A stack of six layers of electrons and holes

Fermions with the Coulomb interaction fill parallel planes, each with density 1/(πr_s²) and a neutralizing background in that plane, with no tunnelling. In Hartree units, we bound the ground-state energy per particle, ε, for d = 2, 4 and 10.

Layer | Height z | Charge | r_s | Flavours | Principal masses
1 | 0 | −1 | 3 | 6 | 1, 2
2 | d | 1 | 4 | 2 | 0.5
3 | 2d | −1 | 5 | 4 | 1
4 | 4d | 1 | 5 | 2 | 5, 25
5 | 6d | 1 | 6 | 2 | 0.5
6 | 8d | 1 | 3 | 6 | 1, 2

Bounds on ε are rounded outwards (lower ones down, upper ones up). Gaps and the trial's gain come from the printed numbers.

A layer with ν flavours has kinetic energy at least t = 1/(ν m r_s²), and its Fermi sea has the exchange energy −8/(3π√ν r_s), with m the masses' geometric mean and exchange reduced by the ellipse. From above, each layer is independently a sea, a polarized sea or a crystal (a polarized determinant of Gaussians on a triangular lattice). Let x be its share of the particles.

Layer | Share x | t | Exchange | Best state | Kinetic | Potential
1 | 400/1413 | 0.0131 | −0.115 | polarized | 0.0786 | −0.2808
2 | 225/1413 | 0.0625 | −0.150 | sea | 0.0625 | −0.1501
3 | 144/1413 | 0.0100 | −0.0849 | crystal | 0.0504 | −0.1833
4 | 144/1413 | 0.00179 | −0.115 | crystal | 0.0157 | −0.2082
5 | 100/1413 | 0.0278 | −0.100 | polarized | 0.0556 | −0.1415
6 | 400/1413 | 0.0131 | −0.115 | polarized | 0.0786 | −0.2808
So Σxt = 0.0205 and ε ≤ −0.167.

From below (Onsager, Lieb–Narnhofer), smear each charge of layer i, and its background, over a ball of radius Rᵢ, and let zᵢⱼ be the layers' distances. By Newton's theorem that can only lower repulsion, and leaves attraction alone if Rᵢ + Rⱼ ≤ zᵢⱼ. The smeared energy is positive, once the self-energies 3x/(5R) are added. A sheet's potential is −2πn|z|, so unsmearing the backgrounds costs xᵢ⟨|zᵢⱼ + h − h′| − zᵢⱼ⟩/r_s,j² for each ordered pair of layers, h and h′ being heights in their balls. Within a layer that's 18xR/(35r_s²). For hollow shells 3/5 and 18/35 become 1/2 and 2/3.

d = 2 | 1 | 2 | 3 | 4 | 5 | 6
R | 1.19 | 0.81 | 1.19 | 2.81 | 4.28 | 3.16
R/r_s | 0.40 | 0.20 | 0.24 | 0.56 | 0.71 | 1.1
self-energy | 0.1427 | 0.1180 | 0.0514 | 0.0218 | 0.0099 | 0.0538
own background | 0.0192 | 0.0041 | 0.0025 | 0.0059 | 0.0043 | 0.0511
Opposite charges about touch for 1–2 (1.19 + 0.81 ≤ 2), 2–3 (0.81 + 1.19 ≤ 2) and 3–4 (1.19 + 2.81 ≤ 4). The overlap 5–6 (4.28 + 3.16 > 4) costs 0.0011 and 4–5 (2.81 + 4.28 > 4) costs 0.0003. So ε ≥ 0.0205 − 0.3976 − 0.0871 − 0.0014, which certifies −0.466.

d = 4 | 1 | 2 | 3 | 4 | 5 | 6
R | 2.27 | 1.73 | 2.27 | 5.3 | 6.16 | 3.24
R/r_s | 0.76 | 0.43 | 0.45 | 1.1 | 1.0 | 1.1
self-energy | 0.0748 | 0.0552 | 0.0269 | 0.0115 | 0.0069 | 0.0524
own background | 0.0367 | 0.0089 | 0.0048 | 0.0111 | 0.0062 | 0.0524
Opposite charges about touch for 1–2 (2.27 + 1.73 ≤ 4) and 2–3 (1.73 + 2.27 ≤ 4). The overlaps 4–5 and 5–6 together cost less than 0.0001. So ε ≥ 0.0205 − 0.2277 − 0.1201 − 0.0001, which certifies −0.328.

d = 10 | 1 | 2 | 3 | 4 | 5 | 6
R | 3.2 | 4.3 | 5.4 | 5.4 | 6.5 | 3.2
R/r_s | 1.1 | 1.1 | 1.1 | 1.1 | 1.1 | 1.1
self-energy | 0.0531 | 0.0222 | 0.0113 | 0.0113 | 0.0065 | 0.0531
own background | 0.0518 | 0.0220 | 0.0113 | 0.0113 | 0.0066 | 0.0518
Opposite charges about touch for 2–3 (4.3 + 5.4 ≤ 10). No two layers' balls overlap. So ε ≥ 0.0205 − 0.1575 − 0.1548, which certifies −0.292.

ε ≥ | d = 2 | d = 4 | d = 10
equal shells | −0.535 (R = 1) | −0.341 (R = 2) | −0.313 (R = 3)
unequal shells | −0.425 | −0.322 | −0.305
unequal balls | −0.466 | −0.328 | −0.292
best gap/0.188, the trial's gain over Σxt | 137% | 82% | 66%